Free energy of the Ising antiferromagnet in a field on the body-centred cubic lattice

The infinite body-centred cubic lattice has a site at each integer (x,y,z). Bonds join sites that differ by (1,0,0), (0,1,0), (0,0,1) or (1,1,1). Each site has a spin + or −, and δᵢⱼ is 1 for equal spins and 0 otherwise, while uᵢ is 1 for + and 0 for −. The Boltzmann weight has a factor (4/5)^δᵢⱼ for each bond and 5^uᵢ for each site. Up to a shift of the energy's zero, that is H = −ΣJσᵢσⱼ − hΣσᵢ with βJ = −0.112 and βh = 0.805. Z sums these weights on a box of N sites with free boundaries. Bound p = lim (ln Z)/N, which is −βf per site.

Bounds are rounded outwards (lower ones down, upper ones up). Gaps and percentages come from the printed numbers.

Give the states +, − independent probabilities (12/17, 5/17) on every site. By Gibbs–Bogoliubov, p is at least any state's entropy plus its mean log weight, here 0.6058 + 2.3391 ln(4/5) + (12/17) ln 5, so p ≥ 1.2199.

Order the sites by z, then y, then x, and write the weight as a product of one factor W per site, which depends on that site and on a few earlier ones, its shield. Summing over the last site turns its W into a number R(shield), and so on backwards, so each site multiplies Z by between min R and max R. Moving a positive factor from some sites in one W to their translates in another leaves p unchanged, and can make R more even. Site 0 is the origin, and its shield is the first k of 1, 2, … = (−1,0,0), (0,−1,0), (0,0,−1), (−1,−1,−1), (1,−1,0), (0,1,−1), (1,0,−1), (−1,−1,0), (−1,0,−1), (0,−1,−1), (1,1,−1), (−1,1,−1), (2,−1,0), (0,2,−1).

With nothing moved, only the sites that interact with site 0 matter.
W = (4/5)^(δ₀₁ + δ₀₂ + δ₀₃ + δ₀₄) · 5^u₀, so R(++++) = 256/125 + 1 = 381/125, R(+++−) = R(++−+) = R(+−++) = R(−+++) = 64/25 + 4/5 = 84/25, R(+−−−) = R(−+−−) = R(−−+−) = R(−−−+) = 4 + 64/125 = 564/125, R(−−−−) = 5 + 256/625 = 3381/625, and otherwise R = 96/25.
Hence 381/125 ≤ e^p ≤ 3381/625, and 1.114 ≤ p ≤ 1.689.

At k = 4, move factors from 1 to 0; 2 to 0; 3 to 0 and 4 to 0.
W = (4/5)^(δ₀₁ + δ₀₂ + δ₀₃ + δ₀₄) · 5^u₀ · (17/19)^(4u₀ − u₁ − u₂ − u₃ − u₄), so R(++++) = 2.048 + 1.560 = 3.608, R(+++−) = R(++−+) = R(+−++) = R(−+++) = 2.2905 + 1.1169 ≈ 3.407, R(+−−−) = R(−+−−) = R(−−+−) = R(−−−+) = 2.865 + 0.572 = 3.437, R(−−−−) = 3.204 + 0.410 = 3.614, and otherwise R = 3.361.
Hence, rounding outwards, 3.361 ≤ e^p ≤ 3.615, and 1.212 ≤ p ≤ 1.286.

Next, arbitrary moved factors are optimized for each side separately, the lower one by a local search. The upper bound is then the Markov entropy decomposition, which replaces the entropy per site by that of a site given its shield. Gaps are relative to Δ = p − 1.0516, the gain over uniformly random states, which is 0.186 at the midpoint of the best bounds.
k | shield states | p ≥ | p ≤ | gap/Δ | time
4 | 16 | 1.222 | 1.284 | 33% | 0.1 s
5 | 32 | 1.222 | 1.264 | 23% | 0.2 s
6 | 64 | 1.222 | 1.263 | 22% | 0.2 s
7 | 128 | 1.225 | 1.254 | 16% | 0.3 s
8 | 256 | 1.227 | 1.251 | 13% | 0.3 s
10 | 1,024 | 1.2334 | 1.2418 | 4.5% | 1 s
12 | 4,096 | 1.2353 | 1.2406 | 2.8% | 4 s
14 | 16,384 | 1.2355 | 1.2403 | 2.6% | 23 s

Adding (1,−1,0) at k = 5 divides the gap by 1.5, while adding (0,1,−1) at k = 6 removes 2.4% of it. The Bethe approximation, 1.2369, is not excluded by the bounds. At k = 8, the upper bound is 1.689 with nothing moved, 1.284 with one-site factors, 1.252 with pairs and 1.251 with triples, as with all factors.

The local distribution that attains the k = 14 upper bound has, uncertified, ⟨δᵢⱼ⟩ = 0.523 and ⟨uᵢ⟩ = 0.694, against 0.585 and 0.706 in the product state. With the weight 5^(uᵢ) changed to w^(uᵢ), the bounds on p are these.
w | product state ≥ | k = 8 ≥ | k = 8 ≤
2 | 0.625 | 0.633 | 0.671
3 | 0.875 | 0.882 | 0.915
4 | 1.065 | 1.073 | 1.100
5 | 1.219 | 1.227 | 1.251
6 | 1.350 | 1.358 | 1.378
8 | 1.564 | 1.572 | 1.587
15 | 2.063 | 2.0687 | 2.0756